Metropolis dynamics of the Lifson–Roig helix–coil model

Each residue of an infinite chain is coil (c) or helical (h). A configuration's weight has a factor 2 for each h between two h's and 1/5 for each h that is next to a c. Each site flips at the rate min(1, new weight/old weight). Bound the generator's gap Δ in equilibrium.

All bounds are rounded outwards (lower ones down, upper ones up). The percentage width comes from the printed bounds.

Minus the generator is H = Σhᵢ, where hᵢ flips site i (the dot), and is a projector times the sum g of its two rates:
context | c → h | h → c | g
cc·cc cc·ch cc·hc ch·cc ch·ch hc·cc hc·ch hc·hc | 1/5 | 1 | 6/5
cc·hh ch·hc hc·hh hh·cc hh·ch | 1 | 1/2 | 3/2
ch·hh hh·hc | 1 | 1/20 | 21/20
hh·hh | 1 | 1/200 | 201/200

Path coupling gives Δ ≥ κ if a one-site difference between two copies always heals faster, by κ, than it spreads. It spreads to a neighbour at the difference of that neighbour's two flip rates. The worst contexts, one for each net rate:
context | healing rate | spreading rates at offsets −2,−1,1,2 | net
ccch·hccc | 3/2 | 4/5, 1/2, 1/2, 4/5 | −11/10
ccch·hhhc | 21/20 | 4/5, 1/2, 99/200, 9/20 | −239/200
cchh·hhhc | 201/200 | 1/2, 19/20, 99/200, 9/20 | −139/100
ccch·hhcc | 21/20 | 4/5, 1/2, 19/20, 1/2 | −17/10
cchh·hhcc | 201/200 | 1/2, 19/20, 19/20, 1/2 | −379/200
So it fails.

On 2 free sites (in parentheses) between fixed ones, the slowest blocks of H are
cc(cc,ch,hc,hh)hc (and 3 more with this spectrum): [[4,−2,−2,0], [−10,20,0,−10], [−10,0,20,−10], [0,−5,−5,10]]/10, characteristic polynomial x(x − 2)(5x² − 17x + 9), eigenvalues 0, (17 − √109)/10, 2, (17 + √109)/10
ch(cc,ch,hc,hh)hc: [[8,−4,−4,0], [−20,40,0,−20], [−20,0,40,−20], [0,−1,−1,2]]/20, characteristic polynomial x(x − 2)(50x² − 125x + 27), eigenvalues 0, (25 − √409)/20, 2, (25 + √409)/20
ch(cc,ch,hc,hh)hh (and 1 more with this spectrum): [[240,−200,−40,0], [−100,300,0,−200], [−200,0,400,−200], [0,−10,−1,11]]/200, characteristic polynomial x(2000x³ − 9510x² + 13407x − 4968), eigenvalues 0, 0.580, 1.81, 2.36
hh(cc,ch,hc,hh)hh: [[400,−200,−200,0], [−100,300,0,−200], [−100,0,300,−200], [0,−1,−1,2]]/200, characteristic polynomial x(2x − 3)(200x² − 702x + 405), eigenvalues 0, 0.728, 3/2, 2.78

On 3 free sites, the slowest blocks of H are
cc(ccc,cch,chc,chh,hcc,hch,hhc,hhh)hc (and 3 more with this spectrum): [[12,−4,−4,0,−4,0,0,0], [−20,44,0,−20,0,−4,0,0], [−20,0,44,−20,0,0,−4,0], [0,−10,−10,40,0,0,0,−20], [−20,0,0,0,28,−4,−4,0], [0,−20,0,0,−20,60,0,−20], [0,0,−20,0,−20,0,60,−20], [0,0,0,−10,0,−1,−1,12]]/20, characteristic polynomial x(5x − 8)(x − 2)(5x − 16)(250x⁴ − 2050x³ + 5460x² − 5097x + 1179), eigenvalues 0, 0.340, 1.31, 8/5, 2, …
ch(ccc,cch,chc,chh,hcc,hch,hhc,hhh)hc: [[120,−40,−40,0,−40,0,0,0], [−200,440,0,−200,0,−40,0,0], [−200,0,600,−200,0,0,−200,0], [0,−100,−100,400,0,0,0,−200], [−200,0,0,0,440,−40,−200,0], [0,−200,0,0,−200,600,0,−200], [0,0,−100,0,−100,0,400,−200], [0,0,0,−10,0,−1,−10,21]]/200, eigenvalues 0, 0.230, 1.33, (21 − √51)/10, 2.17, …

The transfer matrix on cc, ch, hc, hh is [[5,5,0,0], [0,0,1,1], [5,5,0,0], [0,0,1,10]]/5. From x(25x³ − 75x² + 45x + 9) = 0 its top eigenvalue is 2.021, with left vector (1, 1, 1.021, 9.324) and right (1, 1.021, 1, 9.324). Unrounded, these give P(ccc) = 0.0055, P(cch) = 0.0056, P(chc) = 0.0011, P(chh) = 0.0103, P(hcc) = 0.0056, P(hch) = 0.0057, P(hhc) = 0.0103, P(hhh) = 0.9559.

Upper bounds. A test function Σₓe^(ikx)uₓ gives Δ ≤ f/S, its Dirichlet form over its variance, per site. Below, [w] is 1 where the string w occurs and 0 elsewhere. For u = [c] at k = 0, f sums probability × rate × |change|² over one direction of each move that contributes: c(h→c)c 0.00110 × 1 × 1; c(h→c)hc 0.000109 × 1 × 1; c(h→c)hh 0.0101 × 1/2 × 1; ch(h→c)c 0.000109 × 1 × 1; ch(h→c)hc 0.000108 × 1/2 × 1; ch(h→c)hh 0.0100 × 1/20 × 1; hh(h→c)c 0.0101 × 1/2 × 1; hh(h→c)hc 0.0100 × 1/20 × 1; hh(h→c)hh 0.936 × 1/200 × 1. S is the Fourier sum of the covariances at all distances, and both come from unrounded values. The best few distinct bounds from each length of string, with k the best multiple of π/2 or π/3 for each u:
u | mean | covariance at distance 0, 1, … | k | S | f | Δ ≤
[c] | 0.0225 | 0.0220, 0.0106, 0.00609 | 0 | 0.0709 | 0.0172 | 0.243
[cc] | 0.0111 | 0.0110, 0.00537, 0.00260 | 0 | 0.03372 | 0.01476 | 0.438
[hh] | 0.966 | 0.0327, 0.0224, 0.0123 | 0 | 0.1336 | 0.03331 | 0.250
[chh] | 0.0103 | 0.0101, −0.000105, −0.000105 | 0 | 0.00947 | 0.00495 | 0.523
[hhh] | 0.956 | 0.0421, 0.0320, 0.0219 | 0 | 0.205 | 0.0563 | 0.275
[hhhh] | 0.946 | 0.0513, 0.0412, 0.0313, 0.0215 | 0 | 0.2931 | 0.08818 | 0.301
Optimizing u on 3, 4, 5, 7, 9 sites (4, 8, 16, 64, 256 parameters, 0.3 s) gives Δ ≤ 0.235, 0.229, 0.226, 0.222, 0.221 at k = 0.

Lower bounds. Let εₘ be the least nonzero level of m consecutive terms with the worst fixed boundary. Terms more than 2 apart commute, so their products are ≥ 0, and ‖h‖ ≤ 3/2. Squaring the block and adding its translates, as Knabe did, then gives Δ ≥ (mεₘ − 2² × 3/2)/(m − 2), which no length below makes positive. More flexibly, a semidefinite program makes Σᵢⱼhᵢhⱼ/(m − |i − j|) − γΣhᵢ/m + Y⊗1 − 1⊗Y ≥ 0 on the block, where Y acts on the excited states of m − 1 terms, within each class of strings that they connect. Over all translates Y cancels and only distant products are missing, so H² ≥ γH and Δ ≥ γ.
m | largest matrix | εₘ ≥ | that boundary | unknowns in Y | γ | seconds
3 | 8 | 0.2301 | ch…hc | 96 | fails (≈ −0.014) | 0.02
4 | 16 | 0.1992 | ch…hc | 448 | 0.0179 | 0.1
5 | 32 | 0.1848 | ch…hc | 1920 | 0.0719 | 1
6 | 64 | 0.1639 | cc…hc | 7936 | 0.108 | 71
7 | 128 | 0.1491 | cc…cc | – | not run | 0.1
8 | 256 | 0.1322 | cc…cc | – | not run | 0.5

What mattered at m = 5. Each version of that inequality is limited by a worst block state (uncertified), whose products at distance 0, 1, … add up to about the best γ, in units of its energy. With Y = 0 it has 14, 22, 28, 22, 14% of its energy on successive terms (averaged over degenerate states), whereas Y forces equal shares.
version | % of its energy in the leading contexts | products by distance | γ
Y = 0 | cc·hh: 16, hh·cc: 16, ch·hc: 11, ch·hh: 10, the rest: 47 | 1.331, −1.071, −0.482, 0.009, 0.005 | none
no products beyond distance 2 | cc·hh: 20, hh·cc: 20, ch·hc: 10, ch·hh: 7, the rest: 43 | 1.349, −0.876, −0.478 | none
full | cc·hh: 22, hh·cc: 22, ch·hh: 7, hh·hc: 7, the rest: 42 | 1.3497, −0.9274, −0.3888, 0.0150, 0.0234 | 0.0719

So 0.108 ≤ Δ ≤ 0.221, a width of 51% of the upper bound.